Levels of a linear potential with an exponential centre in two dimensions, bounded by its classical partition function

In the continuum in two dimensions, H = −∇² + V(r) (ħ = 1, mass ½), with V(r) = r + e^(−r). Bound the lowest level E for |m| = 0, 1, 2, 4, 5, 7 and 10, from integrals of the Boltzmann factor e^(−tV). Errors, in brackets, are relative to the kinetic energy.

Bounds are rounded outwards (lower ones down, upper ones up). Errors come from the printed numbers, unless stated otherwise.

Dividing out r^|m| makes each of these levels a ground state in D = 2 + 2|m| dimensions. There the classical partition function is Z = cJ/t^(D/2), with J = ∫r^(D−1) e^(−tV) dr and c = 2^(1−D)/Γ(D/2). Golden–Thompson gives e^(−tE) ≤ Z for every t (Symanzik's bound). One can instead bound the kinetic energy by the density's entropy (log-Sobolev), and then use Gibbs' variational principle. That raises the bound to E ≥ (D ln(e/2) − ln Z)/t, which is exact for an oscillator. For comparison, Hardy's inequality gives E ≥ min[V + 0.25(D − 2)²/r²]. From above, ψ = e^(−tV/2) has the energy ⟨V⟩ + 0.25t²⟨V′²⟩, where V′ = 1 − e^(−r). Integrals are enclosed in interval arithmetic, and errors are measured from the middle of a validated node count's interval.

For m = 0, D = 2, c = 1/2 and 2.09545 < E < 2.09546, with a kinetic energy near 0.481.
- Symanzik, at t = 2.7: J ≈ 0.03854 and ln Z ≈ −4.942, so E ≥ 1.830 (55%).
- Log-Sobolev, at t = 2.1: J ≈ 0.09655122, so tE is at least about 0.613706 + 3.772766, and E ≥ 2.0887 (1.4%). Numerically, Gibbs' step causes 79% of the unrounded error.
- The trial state, at t = 2.1: ⟨V⟩ ≈ 1.6133 and ⟨V′²⟩ ≈ 0.457585, so E ≤ 2.118 (4.7%).

The log-Sobolev bound in the other sectors:
|m| | c | t | J | ln Z | lower
1 | 1/8 | 2.3 | 0.13256 | −5.7660 | 3.040 (1.4%)
2 | 1/64 | 2.5 | 0.36433 | −7.9175 | 3.903 (1.3%)
4 | 1/12288 | 2.8 | 10.825 | −12.1826 | 5.446 (1.1%)
5 | 1/245760 | 3 | 68.635 | −14.7750 | 6.152 (1.0%)
7 | 1/165150720 | 3.2 | 10393 | −18.9787 | 7.465 (0.86%)
10 | 1/7610145177600 | 3.6 | 2.9019×10⁷ | −26.5673 | 9.255 (0.66%)

The other two lower bounds, the trial state's upper bound, and the true level with its uncertified kinetic energy:
|m| | Hardy | Symanzik | trial state | E between | ⟨T⟩
1 | 2.156 (103%) | 2.569 (55%) | 3.092 (4.6%) | 3.0523 and 3.0524 | 0.871
2 | 3.12 (66%) | 3.24 (56%) | 3.971 (4.3%) | 3.9186 and 3.9187 | 1.21
4 | 4.80 (38%) | 4.47 (56%) | 5.533 (3.8%) | 5.4663 and 5.4664 | 1.77
5 | 5.55 (31%) | 5.04 (56%) | 6.243 (3.5%) | 6.1724 and 6.1725 | 2.02
7 | 6.92 (23%) | 6.10 (56%) | 7.559 (2.9%) | 7.4863 and 7.4864 | 2.48
10 | 8.77 (16%) | 7.55 (56%) | 9.348 (2.4%) | 9.2754 and 9.2755 | 3.08

Hardy beats Symanzik for |m| = 4, 5, 7 and 10, but never beats log-Sobolev here.